Partition function of an Ising ferromagnet on a random cubic graph

Spins σ = ±1 on sites a to n have H = −ΣJσσ′ over 21 bonds.
J = 1: ah, am, bl, di, ek, fk, gn, hl, hn, im
J = 2: cn, dg, eg, ei
J = 3: ad, bj, bk, cf, cj, fl, jm
Bound ln Z at kT = 5.

Bounds are rounded outwards (lower ones down, upper ones up), and the gaps between them come from the printed numbers.

As a trial state, keep only the tree ad, bj, bk, cf, cj, cn, dg, eg, ei, fl, hn, im, jm. Correlations multiply along it, with t₁ = tanh(1/5) = 0.1974, t₂ = tanh(2/5) = 0.3799 and t₃ = tanh(3/5) = 0.5370, so the other bonds' J⟨σσ⟩ are: ah via dgeimjcn, t₁²t₂⁴t₃³; am via dgei, t₁t₂³t₃; bl via jcf, t₃⁴; di via ge, t₂³; ek via imjb, t₁t₂t₃³; fk via cjb, t₃⁴; gn via eimjc, t₁t₂³t₃²; hl via ncf, t₁t₂t₃². Gibbs–Bogoliubov adds (t₂³ + t₁t₂t₃² + 2t₃⁴ + t₁t₂³t₃ + t₁t₂t₃³ + t₁t₂³t₃² + t₁²t₂⁴t₃³)/T to 14 ln 2 + 7 ln cosh(3/5) + 4 ln cosh(2/5) + 2 ln cosh(1/5), so ln Z ≥ 11.299. Retuning the tree's correlations gives 11.309, with cf moving most, to 0.60.

If a random tree contains each bond with probability ρ, then H is the mean of tree models with couplings J/ρ, and convexity bounds ln Z from above. With the two trees
ad, ah, bj, bk, cj, cn, dg, di, ei, ek, fk, fl, jm
ad, am, bk, bl, cf, cj, eg, fl, gn, hl, hn, im, jm
equally likely, ln Z ≤ 14 ln 2 + 5 ln cosh(3/5) + 5 ln cosh(2/5) + ln cosh(6/5) + 2 ln cosh(4/5) ≤ 12.120. Weighting all spanning trees by Π|J| makes ρ = |J| times the effective resistance: it runs from about 0.42 on fk to about 0.80 on jm. The unrounded values give 12.063.

Any n sites can hold Σρ ≤ n − 1, and within that limit the best ρ evens out |J|/ρ. Taking the densest part each time, and then contracting it, gives the bonds among b, c, f, j, k, l, with Σ|J| = 17 for five tree bonds; then ad, with Σ|J| = 3 for one tree bond; then jm, with Σ|J| = 3 for one tree bond; then the rest, with Σ|J| = 16 for six tree bonds. So ln Z ≤ 14 ln 2 + 5 ln cosh(17/25) + 2 ln cosh(3/5) + 6 ln cosh(8/15) ≤ 11.937, whatever the signs.

Splitting Z by the relative signs of some spins merges them into one, which feels the sum of their fields. Each line bounds one branch's ln Z with its own best ρ, after any constant ΣJσσ′/T among the merged spins.
g = i: field 3d + 4e + m + n; 13 ln 2 + ln cosh(4/5) + 5 ln cosh(17/25) + 6 ln cosh(3/5) ≤ 11.400
g = −i: field d − m + n; 13 ln 2 + 5 ln cosh(17/25) + 2 ln cosh(3/5) + 4 ln cosh(9/20) + ln cosh(1/5) ≤ 10.840
g = i = a: field 6d + 4e + h + 2m + n; 12 ln 2 + ln cosh(6/5) + ln cosh(4/5) + 5 ln cosh(17/25) + 4 ln cosh(3/5) ≤ 10.960
g = i = −a: field 4e − h + n; 12 ln 2 + ln cosh(4/5) + 5 ln cosh(17/25) + ln cosh(3/5) + 3 ln cosh(7/15) ≤ 10.171
g = −i = a: field 4d + h + n; 12 ln 2 + ln cosh(4/5) + 5 ln cosh(17/25) + ln cosh(3/5) + 3 ln cosh(2/5) + ln cosh(1/5) ≤ 10.109
g = −i = −a: field −2d − h − 2m + n; 12 ln 2 + 5 ln cosh(17/25) + ln cosh(3/5) + 3 ln cosh(8/15) + ln cosh(2/5) + ln cosh(1/5) ≤ 10.071
The table sums Z over these branches and those of further splits, giving each its own retuned tree for the lower bound. The spins are picked greedily for the upper bound, in an untimed search. Gaps are relative to ln Z − 14 ln 2, which by enumeration is 1.778.
spins merged | ln Z ≥ | ln Z ≤ | gap | time
gi | 11.342 | 11.852 | 29% | 0.2 s
gia | 11.373 | 11.790 | 23% | 0.2 s
giah | 11.384 | 11.764 | 21% | 0.4 s
giahd | 11.384 | 11.764 | 21% | 0.8 s
giahde | 11.377 | 11.794 | 23% | 1 s
giahdef | 11.371 | 11.768 | 22% | 2 s
giahdefj | 11.450 | 11.659 | 12% | 3 s

Of three rings of 4 bonds, none is frustrated; of four rings of 5 bonds, none is frustrated. Enumeration gives the levels −39 (×2), −33 (×2), −31 (×4), −29 (×20), … and ln Z = 11.482. Bethe's choice ρ = 1 gives 11.406, which the bounds already show to be too low. At other temperatures, without branching, ln Z is bounded as follows.
T | tree ≥ | exact | reweighted ≤
20 | 9.80 | 9.82 | 9.86
10 | 10.10 | 10.15 | 10.29
5/2 | 16.60 | 16.82 | 17.46
5/4 | 31.90 | 31.91 | 32.02